Bose–Hubbard model on the body-centred tetragonal lattice at fixed chemical potential: moment bootstrap

Each site of the infinite body-centred tetragonal lattice (square layers, each site above the centre of a square) holds any number of bosons, n = b†b. A site has 4 in-plane bonds and 8 interlayer bonds.
H = −Σ_in-plane (b_i†b_j + h.c.) − 2 Σ_interlayer (b_i†b_j + h.c.) + 30 Σ n_i(n_i − 1) − 38 Σ n_i.
Bound e, the lowest energy per site over all particle numbers.

Bounds and proved ranges are rounded outwards (lower ends down, upper ends up). Gaps come from the rounded bounds.

For a first lower bound, dropping (b_i − b_j)†(b_i − b_j) ≥ 0 from every bond leaves 30n(n − 1) − 58n on each site. For n = 0, 1, 2, … this convex function starts 0, −58, −56, 6, so e ≥ −58.

Trial states give the upper bounds −44.71 from a mean-field product with ⟨n⟩ = 1.30 and |⟨b⟩| = 0.95; −44.77 from a product of clusters of 4 sites.

The bootstrap works with the moments of a large periodic lattice's ground state, which stays a ground state when averaged over the space group, complex conjugation and the global phase. Let 1 be a neighbour of site 0 across an in-plane bond and 2 be a neighbour across an interlayer bond, and average over the choices. Then
e = −38⟨n⟩ + 30⟨b†²b²⟩ − 4⟨b₀†b₁⟩ − 16⟨b₀†b₂⟩.
Minimizing this under constraints that the ground state obeys gives a lower bound. For any operators O, the matrix ⟨O†O′⟩ is positive (positivity), and ⟨[H, O]⟩ = 0 (stationarity). As no O can lower the energy, the matrix G(O, O′) = ½⟨O†[H, O′] + O′†[H, O]⟩ is positive too (stability). For example,
G(b, b) = 38⟨n⟩ − 60⟨b†²b²⟩ + 4⟨b₀†b₁⟩ + 16⟨b₀†b₂⟩
G(b†, b†) = −38 + 82⟨n⟩ + 60⟨b†²b²⟩ − 4⟨b₀†b₁⟩ − 16⟨b₀†b₂⟩
G(n, n) = 4⟨b₀†b₁⟩ + 16⟨b₀†b₂⟩
G(b², b²) = 16⟨b†²b²⟩ − 120⟨b†³b³⟩ + 8⟨b₀†²b₀b₁⟩ + 32⟨b₀†²b₀b₂⟩
G(b†b², b†b²) = −22⟨b†²b²⟩ − 142⟨b†³b³⟩ − 60⟨b†⁴b⁴⟩ + 8⟨b₀†²b₀b₁⟩ + 32⟨b₀†²b₀b₂⟩ + 4⟨b₀†³b₀²b₁⟩ + 16⟨b₀†³b₀²b₂⟩
G(b†², b†²) = −32 + 656⟨n⟩ + 704⟨b†²b²⟩ + 120⟨b†³b³⟩ − 16⟨b₀†b₁⟩ − 64⟨b₀†b₂⟩ − 8⟨b₀†²b₀b₁⟩ − 32⟨b₀†²b₀b₂⟩
G(b, b†b²) = −22⟨b†²b²⟩ − 60⟨b†³b³⟩ + 4⟨b₀†²b₀b₁⟩ + 16⟨b₀†²b₀b₂⟩

The first rung is positivity for the operators 1, b₀², b₀³, and b, b† and n on site 0 and its 12 neighbours. Later rungs add stationarity and stability, which grow with the moments in use, and these groups of operators with their adjoints (not counting any that the first rung has):
hops (24 operators): b_i†b_j, n_j on bonds at site 0
cubics (122 operators): b_i, n_i b_i, n_i b_j, b_i†b_j² on the hops' bonds
pairs (49 operators): b_i², b_i b_j there
quartics (73 operators): b_i†²b_i², b_i†²b_i b_j, n_i n_j there
integers: ⟨O†(n₀ − m)(n₀ − m − 1)O′⟩ is positive, for m = 0…3 and O of degree 2 or less
Each dual certificate is checked in interval arithmetic. Its residual is controlled by a priori bounds ⟨b†ᵏbᵏ⟩ ≤ 2.0, 2.0, 1.2, 0.80, … for k = 1, 2, …, which follow from G(bᵏ, bᵏ) ≥ 0.

Each row keeps the earlier constraints. Where there was a choice, the first column shows the gap that each candidate would leave, and the best was taken. Gaps to −44.77 are relative to the size of the best trial state's hopping energy, which is 18.0.
gap if added | added | moments | largest matrix | e ≥ | gap | seconds (other candidates excluded)
– | first rung | 19 | 14 | −64.54 | 110% | 0.02
– | stationarity and stability | 36 | 14 | −64.54 | 110% | 0.04
hops 20%, cubics 25%, pairs 110%, quartics 57%, integers 80%* | hops | 313 | 38 | −48.30 | 20% | 0.4
cubics 13%, pairs 15%, quartics 7.7%, integers 20%* | quartics | 842 | 111 | −46.15 | 7.7% | 3
cubics 6.7%, pairs 7.7%, integers 7.3% | cubics | 2486 | 111 | −45.98 | 6.7% | 47
pairs 6.7%, integers 6.2% | integers | 2486 | 111 | −45.89 | 6.2% | 60
– | pairs | 2486 | 111 | −45.89 | 6.2% | 49
The last rung has 110 stationarity equations. Its gap is 16% without stability, 13%* without quartics, 10% without hops, 7.3% without cubics, 6.7% without integers and still 6.2% without pairs or without stationarity. An asterisk means that the solver stalled short of the optimum, and the entry is the best that was certified with those constraints or some of them.

Some optimal moments of the first and last rungs follow. They are uncertified, and quantities at an optimum use their unrounded values. Extremizing a moment on the last rung, with the energy held below the best trial state's, proves a range for it. A dash marks a first-rung moment that isn't in e, or a range that wasn't calculated.
moment | first rung | last rung | proved range
⟨n⟩ | 1.47 | 1.31 | 1.17 to 1.39
⟨b†²b²⟩ | 0.68 | 0.75 | 0.47 to 0.92
⟨b₀†b₁⟩ | 1.47 | 0.93 | 0.65 to 1.04
⟨b₀†b₂⟩ | 1.467 | 0.945 | –
⟨n₀n₁⟩ | – | 1.685 | –
⟨b†³b³⟩ | – | 0.121 | –
At the last optimum, G(b, b†b²)² ≤ G(b, b) G(b†b², b†b²) reads 5.98² ≤ 23.2 × 4.95. The density is strictly between 1 and 2, which excludes a Mott insulator of integer filling. In all, −45.89 ≤ e ≤ −44.77. Fitted to the last rung's moments, the operator A ≈ b₀ + 1.57n₀b₀ − 0.075 Σ_in-plane b_j − 0.2 Σ_interlayer b_j + 0.031n₀ Σ_in-plane b_j + 0.049n₀ Σ_interlayer b_j − 0.056 Σ_in-plane n_j b_j − 0.13 Σ_interlayer n_j b_j has ⟨A†A⟩ = 0.012 before rounding, against 1.3 for its first term alone, so its square is a nearly tight constraint.

With stationarity, stability, hops, quartics and cubics added, at other chemical potentials:
coefficient of Σ n | e ≥ | trial state's e | ⟨n⟩
−8 | −14.16 | −13.05 | 0.71 to 0.95
−23 | −28.28 | −27.19 | 0.93 to 1.18
−53 | −67.81 | −66.24 | 1.43 to 1.71
−68 | −93.43 | −91.79 | 1.70 to 1.96